Lowest level of a decomino with repulsive and attractive walls

A · B C
D E F G
H I J ·

In the union of these 10 unit squares, a particle has the energy ∫|∇ψ|² + ∮αψ², so that ∂ψ/∂n + αψ = 0 on the boundary. Here α = −1 along the bottom of G; and α = 0.5 on every other wall. Bound the lowest eigenvalue λ, in the continuum, and decide its sign. Where is the coarse lower bound's slack?

Bounds are rounded outwards (lower ones down, upper ones up). Gaps come from the printed numbers.

A constant ψ gives λ ≤ (0.5×15 − 1×1)/10 = 13/20. Along a straight run of squares, the energy per unit probability is at least the lowest level of an interval with the same length and end coefficients.

direction | runs | length | α at the ends | level ≥
along x | A | 1 | 0.5, 0.5 | 0.921
along x | BC | 2 | 0.5, 0.5 | 0.426
along x | DEFG | 4 | 0.5, 0.5 | 0.185
along x | HIJ | 3 | 0.5, 0.5 | 0.264
along y | ADH, BFJ | 3 | 0.5, 0.5 | 0.264
along y | CG | 2 | −1, 0.5 | −1.024
along y | EI | 2 | 0.5, 0.5 | 0.426

No square's two runs are cheaper than G's, so slicing gives λ ≥ −0.839.

From above, try a piecewise bilinear ψ with these corner values:

 2  2  5  6  5
 3  4  7 10  8
 3  6  8 12 19
 3  4  6  5  ·

Summed over A to J, ∫|∇ψ|² = (16 + 82 + 88 + 34 + 52 + 88 + 372 + 34 + 48 + 160)/6 = 487/3 and ∫ψ² = (280 + 1804 + 1936 + 592 + 1432 + 3124 + 5568 + 592 + 1320 + 2236)/36 = 4721/9. The integral of ψ² is 733/3 where α = −1 and 1636/3 where α = 0.5. So λ ≤ 1716/4721 ≤ 0.3635.

Hersch's method gives each shared edge its own number p, and adds p∫ψ² over that edge to the energy on one side and −p∫ψ² on the other, which changes nothing in total. Each square then separates into intervals with these Robin coefficients at their ends (α at walls), and λ is at least the lowest square's level. The table gives each interval's two coefficients and its ground state, with rounded constants and coordinates measured within the square, and adds up the exact levels, each rounded down.

square | x ends: ground state | y ends: ground state | level ≥
A | (0.5, 0.5): cos(0.960x − 0.48) | (−0.81, 0.5): cosh(0.890(1−y) + 0.64) | 0.921 − 0.793 = 0.128
B | (0.5, −0.14): cos(0.508x − 0.78) | (−0.43, 0.5): sinh(0.376(1−y) + 0.98) | 0.258 − 0.142 = 0.116
C | (0.14, 0.5): cos(0.762x − 0.18) | (−0.63, 0.5): cosh(0.682(1−y) + 0.94) | 0.580 − 0.465 = 0.115
D | (0.5, −0.64): cosh(0.694x + 0.91) | (−0.02, 0.81): cos(0.779y + 0.026) | −0.482 + 0.607 = 0.125
E | (0.64, −0.65): cosh(0.654x + 2.3) | (0.11, 0.5): cos(0.741y − 0.15) | −0.428 + 0.549 = 0.121
F | (0.65, −0.93): cosh(0.985x + 0.79) | (0.8, 0.43): cos(1.04y − 0.65) | −0.970 + 1.090 = 0.120
G | (0.93, 0.5): cos(1.12x − 0.69) | (−1, 0.63): cosh(1.06(1−y) + 0.68) | 1.245 − 1.130 = 0.115
H | (0.5, −0.55): cosh(0.575x + 1.3) | (0.5, 0.02): cos(0.671y − 0.64) | −0.331 + 0.449 = 0.118
I | (0.55, −0.47): sinh(0.417x + 0.99) | (0.5, −0.11): cos(0.544y − 0.74) | −0.174 + 0.295 = 0.121
J | (0.47, 0.5): cos(0.947x − 0.46) | (0.5, −0.8): cosh(0.880y + 0.65) | 0.896 − 0.774 = 0.122

Hence λ ≥ 0.115, set by C and G. Subdividing tightens this. Each row below uses the optimal p on its grid for the lower bound, and Rayleigh–Ritz with piecewise biquadratic functions for the upper one. The best trial state's kinetic energy is 0.642. Graded parts grow as 1:3:5:… from both ends.

parts per side | numbers p | functions | lower | upper | gap/kinetic energy | time
1 | 12 | 57 | 0.117 | 0.226 | 17% | 7 ms
2 equal | 64 | 193 | 0.164 | 0.212 | 7.5% | 20 ms
4 graded | 288 | 705 | 0.190 | 0.204 | 2.2% | 30 ms
8 graded | 1216 | 2689 | 0.1991 | 0.2026 | 0.55% | 0.1 s
16 graded | 4992 | 10497 | 0.20146 | 0.20236 | 0.14% | 0.6 s

The attraction is too weak to pull λ below zero, which the printed certificate is the first to prove.

With undivided squares, the best p makes all 10 levels equal, and their Lagrange multipliers act as probabilities. On the best trial state the 10 inequalities have a total slack of 0.20236 − 0.117 ≈ 0.085. The shares, uncertified, are:

square | multiplier | trial probability | slack
G | 49.4% | 44.2% | 39.1%
F | 15.3% | 15.4% | 33.4%
C | 11.3% | 11.9% | 1.2%
B | 9.6% | 8.7% | 1.6%
J | 5.5% | 7.8% | 22.8%
E | 3.5% | 4.7% | 0.6%
I | 3.0% | 3.8% | 0.4%
H | 1.1% | 1.5% | 0.1%
D | 1.0% | 1.5% | 0.3%
A | 0.3% | 0.5% | 0.5%